Is there a gap in a four-state chain with the moves 03 ↔ 21 and 22 ↔ 31?

Each site of an infinite chain has the states |0⟩, |1⟩, |2⟩, |3⟩, and H = Σhᵢ, where hᵢ acts on 2 consecutive sites as P₁ + P₂ + P₃, with orthogonal projectors on
P₁: |03⟩ − |21⟩
P₂: 2|22⟩ − |31⟩
P₃: the span of |00⟩, |33⟩
Bound Δ, the infimum of the positive spectrum over all finite defects and domain walls between zero-energy states.

All bounds are rounded outwards (lower ones down, upper ones up).

The moves conserve the count N(1) + 2N(2) + 3N(3). Up to period 3, the repeating patterns on which no term acts are 1, 01, 02, 23, 011, 012, 013 and 023.

Upper bounds. H maps a finite defect in such patterns only to other shapes and positions of it, and any positive level among these is at least Δ (z is the Bloch phase per step, tried at ±1). A search of hundreds of defects for low levels gave these examples:
- …111 00 111… cannot move. On it H = 1.
- …111 0030 111… and …111 0210 111… form a closed class, which stays in place. On it 2H = [[3,−1], [−1,1]]. Here the lowest level is (2 − √2)/2 ≤ 0.2929.
- …0202 2 111… and …2020 3 111… form a closed class, which travels in steps of 2. On it 10H = [[13,−4−5z⁻¹], [−4−5z,7]]. At z = 1 the lowest level is (10 − 3√10)/10 ≤ 0.05132.
- …111 02033 111… reaches more than 1000 shapes. Keeping 3, 10, 40, 200, 1000 of them, always adding the narrowest neighbour (widths up to 5, 7, 14, 54, 254), and minimizing ⟨H²⟩/⟨H⟩, which ignores zero modes, gives Δ ≤ 1.11, 0.319, 0.0206, 0.0182, 0.0182.

On 3 sites, h₁+h₂ splits the strings on which it acts into connected classes:
000 (and 1 more with this spectrum): 2
001 (and 8 more with this spectrum): 1
003 021 (and 1 more with this spectrum): [[3,−1], [−1,1]]/2, characteristic polynomial 2x² − 4x + 1, eigenvalues (2 − √2)/2, (2 + √2)/2
022 031 211: [[8,−4,0], [−4,7,−5], [0,−5,5]]/10, characteristic polynomial x(10x² − 20x + 9), eigenvalues 0, (10 − √10)/10, (10 + √10)/10
030 210 (and 6 more with this spectrum): [[1,−1], [−1,1]]/2, eigenvalues 0, 1
203 221 311: [[5,−5,0], [−5,13,−4], [0,−4,2]]/10, characteristic polynomial x(5x² − 10x + 3), eigenvalues 0, (5 − √10)/5, (5 + √10)/5
222 231 312: [[8,−2,−2], [−2,1,0], [−2,0,1]]/5, eigenvalues 0, 1/5, 9/5
322 331: [[4,−2], [−2,6]]/5, characteristic polynomial 5x² − 10x + 4, eigenvalues (5 − √5)/5, (5 + √5)/5

Lower bounds. Let εₘ be the least nonzero level of m consecutive terms with open ends. Terms more than 1 apart commute, so their products are ≥ 0, and ‖h‖ ≤ 1. Squaring the block and adding its translates, as Knabe did, then gives Δ ≥ (mεₘ − 1)/(m − 1), which no length below makes positive. A semidefinite program also looks for a γ for which H² − γH splits into positive m-term pieces and positive distant products, so Δ ≥ γ.
m | largest matrix | εₘ ≥ | in the class of | unknowns in the program | γ | seconds
2 | 3 | 1/5 | 222 | 4 | fails (≈ −0.60) | 0.02
3 | 5 | 0.0513 | 2033 | 36 | fails (≈ −0.11) | 0.07
4 | 8 | 0.0267 | 02033 | 235 | fails (≈ −0.045) | 0.2
5 | 13 | 0.00861 | 202033 | 1348 | fails (≈ −0.028) | 2

So Δ ≤ 0.0182, and none of these lower bounds is positive.